Moment hierarchy for the spin-1/2 XY model on the J₁–J₂ diamond lattice, J = (1, 0.2)

Spins 1/2 with Pauli matrices X, Y, Z sit on the infinite J₁–J₂ diamond lattice. Its 3D cell has two sites (A1, A2), and A2(1,0,0) is A2 shifted by (1,0,0) cells. Each cell's 16 bonds form two symmetry classes:
class 1, J₁ = 1: A1–A2, A1–A2(1,0,0), A1–A2(0,1,0), A1–A2(0,0,−1) (first neighbours, making a connected net)
class 2, J₂ = 0.2: A1–A1(1,0,0), A1–A1(0,1,0), A1–A1(0,0,1), A1–A1(1,−1,0), A1–A1(1,0,1), A1–A1(0,1,1), A2–A2(1,0,0), A2–A2(0,1,0), A2–A2(0,0,1), A2–A2(1,−1,0), A2–A2(1,0,1), A2–A2(0,1,1) (second neighbours, making separate nets)
H = Σ J (XᵢXⱼ + YᵢYⱼ) counts each bond once. Bound the ground-state energy per site, e.

Bounds and proved ranges are rounded outwards (lower ends down, upper ends up). Gaps and percentages come from the printed numbers.

Let t₁, t₂ be the means of ⟨XX + YY⟩ over each class. Then e = 2t₁ + 1.2 t₂. Averaged over spin rotations about z, a bond has ⟨XX⟩ = ⟨YY⟩ = t/2. Squares give a first bound. Products are symmetrized, so that anticommuting strings cancel, and a string outside H is bounded by ±1.
Call A1 site 0 and A2, A2(1,0,0), A2(0,1,0), A2(0,0,−1), A1(1,0,0), A1(−1,0,0), A1(0,1,0), A1(0,−1,0), A1(0,0,1), A1(0,0,−1), A1(1,−1,0), A1(−1,1,0), A1(1,0,1), A1(−1,0,−1), A1(0,1,1), A1(0,−1,−1) sites 1 to 16, with T₁ = X₀X₁+X₀X₂+X₀X₃+X₀X₄+Y₀Y₁+Y₀Y₂+Y₀Y₃+Y₀Y₄ and T₂ = X₀X₅+X₀X₆+X₀X₇+X₀X₈+X₀X₉+X₀X₁₀+X₀X₁₁+X₀X₁₂+X₀X₁₃+X₀X₁₄+X₀X₁₅+X₀X₁₆+Y₀Y₅+Y₀Y₆+Y₀Y₇+Y₀Y₈+Y₀Y₉+Y₀Y₁₀+Y₀Y₁₁+Y₀Y₁₂+Y₀Y₁₃+Y₀Y₁₄+Y₀Y₁₅+Y₀Y₁₆. For V = 2.5 + T₁,
  0 ≤ V² = 6.25 + 5T₁ + T₁².
On average T₁ = 4t₁ and T₁² ≤ 16 + 12t₂, so 20t₁ + 12t₂ ≥ −22.25.
Multiplying by 0.1 gives e ≥ −2.2250.

Any state bounds e from above. These repeat a unit along the given cell vectors, perhaps with commuting or disjoint gates on top, so that interval arithmetic can evaluate them on the infinite lattice.
optimized unit | repeated by | e ≤
22 unentangled spins | (2,−1,2) (1,2,0) (1,−1,−1) | −1.0249
six spins with 48 commuting gates exp(−iθSᶻSᶻ), one a bond, in local axes | (1,1,3) (1,0,0) (0,1,0) | −1.2559
one 16-site cluster | (2,0,0) (1,0,2) (1,−2,0) | −1.2223
one 16-site cluster joined by four 4-site gates | (2,0,0) (1,0,2) (1,−2,0) | −1.3001

The matrix ⟨P†Q⟩ over any list of operators is positive semidefinite in every state. A ground state averaged over symmetries keeps its energy, so entries can be equated under translations and 48 point operations, and many vanish or coincide by spin symmetries and time reversal. Optimizing over the remaining entries, or moments, is a semidefinite program, whose dual certificate is verified in interval arithmetic. The list is centred on A1, with 1 included, and reach is the sum of an operator's sites' distances from the centre, in bonds. For example, with A1, A2, A1(1,0,0), A2(1,0,0) as sites 0 to 3, the matrix's real part includes
P \ Q | X₀ | X₁ | X₂ | iZ₀Y₂ | iZ₀Y₃
X₀ | 1 | (1/2)t₁ | (1/2)t₂ | (1/2)t₂ | (1/2)t₁
X₁ | (1/2)t₁ | 1 | ⟨X₁X₂⟩ | 0 | 0
X₂ | (1/2)t₂ | ⟨X₁X₂⟩ | 1 | −⟨Z₀Z₂⟩ | 0
iZ₀Y₂ | (1/2)t₂ | 0 | −⟨Z₀Z₂⟩ | 1 | (1/2)t₁
iZ₀Y₃ | (1/2)t₁ | 0 | 0 | (1/2)t₁ | 1

rung | operators added (how many) | moments | e ≥ | relative gap to −1.3001 | uncertified t₁, t₂ | seconds
1 | X, Y, Z to reach 1 (51); H's own bond strings to reach 1 (32) | 14 | −1.6905 | 30% | −0.85, 0.01 | <0.1
2 | X, Y, Z to reach 2 (249); H's own bond strings to reach 2 (116) | 167 | −1.6904 | 30% | −0.85, 0.00 | 0.3
3 | other Pauli strings on bonds to reach 2 (406) | 534 | −1.5459 | 19% | −0.81, 0.06 | 1
4 | X, Y, Z to reach 3 (717) | 634 | −1.5350 | 18% | −0.84, 0.12 | 5

Starting from rung 3's −1.5459, each group of operators is either dropped or extended by one shell:
operators | e ≥ if dropped | next reach (how many) | moments | e ≥ if extended
X, Y, Z | −1.6249 | 3 (717) | 634 | −1.5350
H's own bond strings | −1.5459 | not run | – | –
other Pauli strings on bonds | −1.6904 | not run | – | –
Dropping other Pauli strings on bonds costs most, 0.1445 or 59% of that rung's gap.

Rung 4 raises the −2.2250 worked out above to −1.5350, with a separate certificate that isn't printed. So −1.5350 ≤ e ≤ −1.3001, which is 0.2752 to 0.5101 below the unentangled state's −1.0249. Minimizing and maximizing a mean under rung 3 and e ≤ −1.3001 bounds it too.
symmetry-averaged mean | rung 4, uncertified | best trial state | proved range
t₁ | −0.838 | −0.676 | −1.077 to −0.484
t₂ | 0.117 | 0.043 | −0.276 to 0.711
XX on A1–A2(1,1,0) (2 steps) | 0.036 | not run | −0.339 to 0.328
XX on A1–A1(1,1,1) (2 steps) | −0.080 | not run | −0.647 to 0.472
XX on A1–A2(1,1,−1) (3 steps) | 0.043 | not run | −0.660 to 0.704
XX on A1–A2(1,−1,1) (3 steps) | 0.051 | not run | −0.431 to 0.445

At other values of J₂, rung 3 and a state with commuting gates, its repeating unit and angles chosen afresh for each row, give these bounds, beside the rung's uncertified means:
J₂ | e ≥ | e ≤ | relative gap | t₁ | t₂ | XX on A1–A2(1,1,0)
−0.4 | −4.5956 | −4.5129 | 1.8% | −1.08 | 1.02 | −0.50
−0.2 | −3.3886 | −3.3196 | 2.1% | −1.10 | 0.99 | −0.49
0 | −2.2272 | −2.1673 | 2.8% | −1.11 | 0.92 | −0.45
0.4 | −1.6387 | −1.2600 | 30% | −0.55 | −0.22 | 0.14
0.6 | −2.0040 | −1.5634 | 28% | −0.36 | −0.36 | 0.13
1 | −2.9375 | −2.3508 | 25% | −0.23 | −0.41 | 0.10